Building the Kantorovich potential of four electrons on 8 sites of a triangular lattice

A finite lattice model has four electrons, at most one per site. Along two unit vectors at 60°, the sites are A (2,0), B (1,1), C (2,1), D (0,2), E (1,2), F (2,2), G (0,3), H (1,3):

    A
   B C
  D E F
   G H

The Coulomb pair energy 100/r is rounded to w = 100, 58, 50, 38 at squared distances r² = 1, 3, 4, 7. The mean occupations are ρ = A 0.75, B 0.65, C 0.15, D 0.75, E 0.75, F 0.2, G 0.25, H 0.5. A plan is a mixture of configurations (lists of occupied sites) with these means, and V is the least mean repulsion of any plan. No quantum state with these occupations has less.

The pair energies are
    B   C   D   E   F   G   H
A 100 100  50  58  50  38  38
B     100 100 100  58  58  50
C          58 100 100  50  58
D             100  50 100  58
E                 100 100 100
F                      58 100
G                         100

Given any potential u on the sites, call a configuration's repulsion minus its sum of u its net energy. If c is the lowest of the 70 net energies, averaging gives V ≥ c + Σ u_i ρ_i. Start from u = 0. The lowest configurations are ADFG, ADFH, so V ≥ c = 50 + 50 + 38 + 50 + 100 + 58 = 346.

If every lowest configuration has at most k electrons in a set S, but ρ(S) > k, raising u on S by δ gains δ(ρ(S) − k), until a fuller configuration ties. Each step scans many sets for an S with a large gain. It lists the configurations that are lowest, then one that ties with them soonest and its present net energy.
1. S = BDE has ρ = 2.15 but gets 1 from ADFG, ADFH. ABDH has 2 there, at 396, so δ = 50. Now u = (0, 50, 0, 50, 50, 0, 0, 0), c = 296, V ≥ 403.5.
2. S = BE has ρ = 1.4 but gets at most 1 from ABDH, ADFG, ADFH. ABEH has 2 there, at 446 − 50 − 50 = 346, so δ = 50. Now u = (0, 100, 0, 50, 100, 0, 0, 0), c = 246, V ≥ 423.5.
3. S = CDEG has ρ = 1.9 but gets 1 from ABDH, ABEH. ABEG has 2 there, at 454 − 100 − 100 = 254, so δ = 8. Now u = (0, 100, 8, 58, 108, 0, 8, 0), c = 238, V ≥ 430.7.
4. S = C has ρ = 0.15 but gets none from ABDH, ABEG, ABEH, ADEH. BCDH has 1 there, at 424 − 100 − 8 − 58 = 258, so δ = 20. Now u = (0, 100, 28, 58, 108, 0, 8, 0), c = 238, V ≥ 433.7.
5. S = ABCDEF has ρ = 3.25 but gets 3 from ABDH, ABEG, ABEH, ADEH, BCDH. ABDE has 4 there, at 508 − 100 − 58 − 108 = 242, so δ = 4. Now u = (4, 104, 32, 62, 112, 4, 8, 0), c = 226, V ≥ 434.7.

The lowest configurations can now be mixed into ρ, and such a plan attains the bound:
probability | configuration | repulsion | sum of u
0.25 | ABEG | 100 + 58 + 38 + 100 + 58 + 100 = 454 | 228
0.25 | ADEH | 50 + 58 + 38 + 100 + 58 + 100 = 404 | 178
0.15 | BCDH | 100 + 100 + 50 + 58 + 58 + 58 = 424 | 198
0.1 | ABDH | 100 + 50 + 38 + 100 + 50 + 58 = 396 | 170
0.1 | ADEF | 50 + 58 + 50 + 100 + 50 + 100 = 408 | 182
0.1 | BDEF | 100 + 100 + 58 + 100 + 50 + 100 = 508 | 282
0.05 | ABDE | 100 + 50 + 58 + 100 + 100 + 100 = 508 | 282
Hence V = 0.25·454 + 0.25·404 + 0.15·424 + 0.1·396 + 0.1·408 + 0.1·508 + 0.05·508 = 434.7, which is 83.29 below the mean field, Σ_{i<j} w_ij ρ_i ρ_j = 517.99. Relative to that 83.29, the gap was 106% initially, 37% after step 1, 4.8% after step 3 and 1.2% after step 4.

An error in the potential leaves the bound valid, at this price:
change | a lowest configuration | change in c | change in Σ u_i ρ_i | loss
u_A + 5 | ABDE | −5 | 3.75 | 1.25
u_A − 5 | BCDH | 0 | −3.75 | 3.75
u_E + 5 | ABDE | −5 | 3.75 | 1.25
u_E − 5 | ABDH | 0 | −3.75 | 3.75
u_H + 5 | ABDH | −5 | 2.5 | 2.5
u_H − 5 | ABDE | 0 | −2.5 | 2.5
u_F + 5 | ADEF | −5 | 1 | 4
u_F − 5 | ABDE | 0 | −1 | 1